Relaxation rate of a birth–death process with cooperatively repressed production

A count n = 0, 1, 2, … rises by one at rate b(n) = 0.25n + 100/(n² + 36) (division + cooperatively repressed production) and falls by one at rate d(n) = n + 6n/(n² + 36) (decay + substrate-inhibited removal). Bound the generator's gap Δ, with no cut-off on n.

Bounds are rounded outwards (lower ones down, upper ones up), and the constant B in Hardy's inequality is rounded up. Percentages come from the printed bounds.

For any observable f, the differences f(n+1) − f(n) decay under a tridiagonal matrix whose row n is −d(n), a(n) = b(n) + d(n+1), −b(n+1). Constants drop out, so its lowest level is Δ. A positive trial vector with successive ratios v(n) gives Chen's Barta-type bound Δ ≥ inf κ(n), κ = a(n) − d(n)/v(n−1) − b(n+1)v(n).
With v = 1, κ = (3n⁴ + 6n³ + 195n² + 992n + 5260)/[4(n² + 36)(n² + 2n + 37)], and runs 0.987, 1.09, 1.13, 1.11, 1.06, 1.01, 0.957, 0.912, 0.877, 0.849, 0.828, 0.811, 0.798, 0.788, …. Its least value is further out, at n = 51, so Δ ≥ 0.749.
With v = 51/50, κ = (149n⁵ + 7897n⁴ + 27275n³ + 486255n² + 2768796n + 12610668)/[10200(n² + 36)(n² + 2n + 37)], and runs 0.928, 1.05, 1.11, 1.12, 1.09, 1.06, …. Its least value is at n = 0, so Δ ≥ 0.928.

From π(n+1)/π(n) = b(n)/d(n+1), the equilibrium π runs 0.079, 0.190, 0.243, 0.215, 0.143, 0.076, 0.034, 0.013, 0.0045, …, with median 2. Hardy's inequality gives Δ ≥ 1/(4B), where B is the largest product of a tail's probability and the resistance Σ1/(πb) between it and the median. From the unrounded π, the largest on each side are 0.07934 × 6.323 for n ≤ 0 and 0.2727 × 2.935 for n ≥ 4. So Δ ≥ 1/(4 × 0.801) ≥ 0.312.

To force κ ≥ x, take p(n) = b(n+1)v(n) from the pivots p(n) = a(n) − x − b(n)d(n)/p(n−1). Long values of b, d and a are shown to five digits, but used unrounded:
n | b | d | a | p at x = 1.07, rounded down | at 1.08, up
0 | 25/9 | 0 | 1312/333 | 2.869 | 2.86
1 | 437/148 | 43/37 | 3887/740 | 2.986 | 2.973
2 | 3 | 2.3 | 6.4 | 3.019 | 3
3 | 107/36 | 3.4 | 3479/468 | 3.016 | 2.986
4 | 38/13 | 58/13 | 6673/793 | 3.02 | 2.968
5 | 705/244 | 335/61 | 2291/244 | 3.065 | 2.964
6 | 26/9 | 6.5 | 7943/765 | 3.186 | 2.968
7 | 199/68 | 637/85 | 11.406 | 3.452 | 2.938
8 | 3 | 8.48 | 162/13 | 4.021 | 2.723
9 | 1453/468 | 123/13 | 13.546 | – | 1.679
10 | 55/17 | 355/34 | 14.656 | – | −6.543
As p(8) ≥ (5/4)b(9), continue with v = 5/4. Then κ(9 + j) − 1.07 ≥ (55j⁵ + 2432j⁴ + 47191j³ + 474506j² + 2518736j + 5489824)/[400(j² + 20j + 136)(j² + 18j + 117)] ≥ 0, so Δ ≥ 1.07. The pivot −6.543 shows that a finite block has a level at or below 1.08, so Δ ≤ 1.08.

The same two tests, with x optimized:
pivots kept | tail v | Δ ≥ | Δ ≤ | width over the best upper bound | seconds
2 | 51/50 | 0.963 | 2.64 | 156% | 0.2
5 | 21/20 | 1.0681 | 1.35 | 26% | 0.2
7 | 21/20 | 1.0752 | 1.143 | 6.3% | 0.2
9 | 21/20 | 1.07632 | 1.089 | 1.2% | 0.2
11 | 21/20 | 1.07652 | 1.0783 | 0.17% | 0.2
14 | 21/20 | 1.07656 | 1.07663 | 0.0065% | 0.2
16 | 21/20 | 1.07656 | 1.07657 | <0.001% | 0.1

So 1.07656 ≤ Δ ≤ 1.07657, a width of under 0.001% of the upper bound. Hardy reaches 29% of that bound, and v = 51/50 reaches 86%. The test function n has ⟨b⟩/Var n ≈ 2.94/2.73, about 1.00 times that bound (uncertified).